Sums of squares for a spin-½ chain with XXZ, ZXX and Z terms

Each site n ∈ ℤ has a spin ½, with Pauli matrices Xₙ, Yₙ, Zₙ, and

H = Σₙ [−XₙXₙ₊₁Zₙ₊₂ − ZₙXₙ₊₁Xₙ₊₂ − 0.75 Zₙ].

Bound the ground-state energy per site, e, by writing H as a constant plus squares.

Bounds are rounded outwards (lower ones down, upper ones up). Gaps come from the printed numbers.

Term by term, e ≥ −2.75. Anticommuting terms do better, with a term shared among its translates where that helps: (−0.5X₁X₂Z₃ − 0.5X₂X₃Z₄ − 0.75Z₂)² = 1.0625 and (−(1/3)Z₁X₂X₃ − (1/3)Z₂X₃X₄ − (1/3)Z₃X₄X₅)² = 1/3, so e ≥ −√1.0625 − √(1/3) ≥ −1.609.

A square A†A has a nonnegative mean, and a Pauli string's lies in [−1, 1]. Write ≃ for equality once summed over translates.
A = 6 − 3Z₃ − 2X₁X₂Z₃ − 3X₂X₃Z₄ − 3X₃X₄Z₅ has A†A = 67 − 36Z₃ + 12X₁X₂ − 24X₁X₂Z₃ − 36X₂X₃Z₄ − 36X₃X₄Z₅ ≃ 67 − 36Z₁ + 12X₁X₂ − 96X₁X₂Z₃.
B = 9 − 4Z₃ − 2X₂X₃ − 3Z₁X₂X₃ − 4Z₂X₃X₄ − 2Z₃X₄X₅ has B†B = 130 + 12Z₁ − 72Z₃ − 36X₂X₃ + 16X₄X₅ − 54Z₁X₂X₃ − 72Z₂X₃X₄ − 36Z₃X₄X₅ ≃ 130 − 60Z₁ − 20X₁X₂ − 162Z₁X₂X₃.
The summand of H is then ≃ 0.0104 A†A + 0.0062 B†B − 1.5028 − 0.0036 Z₁ − 0.0008 X₁X₂ − 0.0016 X₁X₂Z₃ + 0.0044 Z₁X₂X₃, so e ≥ −1.5028 − 0.0036 − 0.0008 − 0.0016 − 0.0044 = −1.5132.

Matrix-product states of bond dimension χ give e ≤ −1.346 (χ = 2), −1.4109 (χ = 4), −1.4129 (χ = 8) and −1.4130 (χ = 16 to 32). From its unrounded means, the best has ⟨A†A⟩ = 4.3 and ⟨B†B⟩ = 7.4. With their weights these contribute 0.045 + 0.046 = 0.091 to its excess of about 0.100 over −1.5132, and the leftover strings the rest. The best product state found has −1.2412, which puts the correlation energy at about 0.1718. Gaps to −1.4130 below are fractions of that.

A semidefinite program finds the best squares built from all strings, of limited length, in a window of sites, with leftover terms of H bounded by their size:

most factors | most sites spanned | window | strings | e ≥ | gap | time
1 | 1 | 4 | 13 | −2.75 | 778% | 0.01 s
1 | 1 | 12 | 37 | −2.75 | 778% | 0.01 s
2 | 2 | 4 | 40 | −1.601 | 109% | 0.02 s
2 | 2 | 10 | 112 | −1.568 | 90% | 0.08 s
2 | 3 | 6 | 100 | −1.483 | 41% | 0.07 s
3 | 3 | 4 | 112 | −1.601 | 109% | 0.05 s
3 | 3 | 6 | 208 | −1.429 | 9.3% | 0.5 s
2 | 3 | 10 | 184 | −1.470 | 33% | 0.4 s
3 | 3 | 8 | 304 | −1.4202 | 4.2% | 3 s
3 | 4 | 6 | 397 | −1.428 | 8.7% | 2 s

So −1.4202 ≤ e ≤ −1.4130. The lower bound comes from the row (3, 3, 8), by a separate certificate that is not printed.

uncertified mean | best row's optimum | trial state
XₙXₙ₊₁Zₙ₊₂ | 0.462 | 0.448
ZₙXₙ₊₁Xₙ₊₂ | 0.462 | 0.448
Zₙ | 0.661 | 0.689
XₙXₙ₊₁ | 0.421 | 0.431